Gap of a valence-bond solid of spin 2

An infinite chain repeats the sites A, B, C, of spins 2, 2, 2. H = Σhᵢ has P(3) + P(4) on AB, 2P(3) + 2P(4) on BC and 3P(3) + 3P(4) on CA, where P(J) projects two neighbours on total spin J. Bound the bulk gap Δ.

All bounds are rounded outwards (lower ones down, upper ones up). The percentage width comes from the printed bounds, as does the percentage after “at least”, which is rounded down.

The ground state Ω has n = 2, 2, 2 spin-½ singlets on AB, BC, CA, which caps J at 2, 2, 2, and is unique by the AKLT argument. With x = Sᵢ·Sᵢ₊₁:
AB: J = 0, 1, 2, 3, 4 has x = −6, −5, −3, 0, 4, so h = −(x + 6)(x + 5)(x + 3)(3x − 14)/1260
BC: J = 0, 1, 2, 3, 4 has x = −6, −5, −3, 0, 4, so h = −(x + 6)(x + 5)(x + 3)(3x − 14)/630
CA: J = 0, 1, 2, 3, 4 has x = −6, −5, −3, 0, 4, so h = −(x + 6)(x + 5)(x + 3)(3x − 14)/420

Upper bounds. The single mode ΣuᵢSᵢᶻΩ is orthogonal to Ω. Sᵢᶻ raises a bond's total spin J by at most 1, so the bond costs K|uᵢ − uᵢ₊₁|², with K the product of the top J's probability, the mean squared matrix element and the first penalty. Correlations are ⟨SᵢᶻSⱼᶻ⟩ = (Sᵢ+1)(Sⱼ+1)/3 times −n/(n+2) for each bond between.
bond | J: probability | squared element | K | −n/(n+2)
AB | 0: 1/5, 1: 9/20, 2: 7/20 | 2 → 3: 4/5 | 7/25 | −1/2
BC | 0: 1/5, 1: 9/20, 2: 7/20 | 2 → 3: 4/5 | 14/25 | −1/2
CA | 0: 1/5, 1: 9/20, 2: 7/20 | 2 → 3: 4/5 | 21/25 | −1/2
For uᵢ = (−1)ⁱ a cell has energy 168/25 and squared norm 24, so Δ ≤ 7/25. Multiplying uᵢ by 3, 4, −1 on A, B, C changes these to 553/25 and 100, so Δ ≤ 0.222. Optimizing a plane wave that alters Ω's matrix-product tensors on 1, 2, 3 sites (18, 84, 366 parameters, 0.6 s) gives Δ ≤ 0.222, 0.183, 0.176 at a phase per cell of π. On 2 sites, waves with Sᶻ = 0, 1, 2 give 0.183, 0.183, 0.510.

On three sites the penalized spins of the two bonds overlap by 6j symbols. The lowest sectors of h₁ + h₂ with several states in which both bonds can be penalized:
sites | total spin | bond spins | overlaps | least nonzero level
ABC | 1 | 3 × 3 | [[1/5]] | 25E² − 75E + 48 = 0, E = (15 − √33)/10
ABC | 2 | 3,4 × 3,4 | [[1/2,3√7/70], [3√7/70,1/70]] | 30625E⁴ − 183750E³ + 381225E² − 316800E + 88704 = 0, E = 0.6047
ABC | 3 | 3,4 × 3,4 | [[7/10,√21/14], [√21/14,1/14]] | 1225E⁴ − 7350E³ + 14187E² − 9486E + 1440 = 0, E = 0.2118
ABC | 4 | 3,4 × 3,4 | [[1/2,√77/14], [√77/14,3/14]] | 6/7
BCA | 1 | 3 × 3 | [[1/5]] | 9/5
BCA | 2 | 3,4 × 3,4 | [[1/2,3√7/70], [3√7/70,1/70]] | 1.120
BCA | 3 | 3,4 × 3,4 | [[7/10,√21/14], [√21/14,1/14]] | 1225E⁴ − 12250E³ + 40111E² − 47430E + 12960 = 0, E = 0.3837
BCA | 4 | 3,4 × 3,4 | [[1/2,√77/14], [√77/14,3/14]] | (E − 5)(49E² − 245E + 270) = 0, E = (35 − √145)/14
CAB | 1 | 3 × 3 | [[1/5]] | 25E² − 100E + 72 = 0, E = (10 − 2√7)/5
CAB | 2 | 3,4 × 3,4 | [[1/2,3√7/70], [3√7/70,1/70]] | 30625E⁴ − 245000E³ + 648400E² − 633600E + 199584 = 0, E = 0.6482
CAB | 3 | 3,4 × 3,4 | [[7/10,√21/14], [√21/14,1/14]] | 1225E⁴ − 9800E³ + 24343E² − 18972E + 3240 = 0, E = 0.2353
CAB | 4 | 3,4 × 3,4 | [[1/2,√77/14], [√77/14,3/14]] | (E − 4)(49E² − 196E + 135) = 0, E = (14 − √61)/7
Over all sectors, listed or not, the nonzero levels are at least 0.2117 on ABC; 0.3837 on BCA; 0.2352 on CAB. As H² ≥ Σ(hᵢ + hᵢ₊₁)² − Σhᵢ², and h² is at most its largest weight times h, H² ≥ γH holds with γ, set by CA, equal to 0.3837 + 0.2352 − 3, which is not positive.

Lower bounds. Let εₘ be the least nonzero level of m consecutive terms with open ends. Terms more than 1 apart commute, so their products are ≥ 0, and ‖h‖ ≤ 3. Squaring the block and adding its translates, as Knabe did, then gives Δ ≥ (mεₘ − 3)/(m − 1), which no length below makes positive. More flexibly, a semidefinite program makes Σᵢⱼhᵢhⱼ/(m − |i − j|) − γΣhᵢ/m + Y⊗1 − 1⊗Y ≥ 0 on the block, where Y acts on the excited states of m − 1 terms, within each total spin. Over all translates Y cancels and only distant products are missing, so H² ≥ γH and Δ ≥ γ.
m | largest matrix | εₘ ≥ | its total spin and sites | unknowns in Y | γ | seconds
2 | 5 | 0.2117 | 3, ABC | 6 | fails (≈ −1.2) | 0.06
3 | 17 | 0.1967 | 2, CABC | 99 | fails (≈ −0.039) | 0.2
4 | 70 | 0.2097 | 3, BCABC | 1656 | 0.149 | 4
5 | 295 | 0.2052 | 2, ABCABC | – | not run | 0.8

What mattered at m = 4. Each version of that inequality is limited by a worst block state (uncertified), whose products at distance 0, 1, … add up to about the best γ, in units of its energy. With Y = 0 it has 7, 38, 38, 17% of its energy on successive terms, whereas Y forces equal shares, on average over where the block starts.
version | % of its energy in the leading parts of h | products by distance | γ
Y = 0 | AB(3): 35, BC(3): 34, CA(3): 22, BC(4): 4, the rest: 5 | 1.866, −2.299, 0.236, 0.003 | none
no products beyond distance 1 | AB(3): 35, BC(3): 29, CA(3): 24, BC(4): 4, the rest: 8 | 1.890, −2.188 | none
full | AB(3): 51, BC(3): 26, CA(3): 17, AB(4): 2, the rest: 4 | 1.654, −1.723, 0.210, 0.008 | 0.149

So 0.149 ≤ Δ ≤ 0.176, a width of 15% of the upper bound. The bound from the best explicit u above is too high by at least 26%.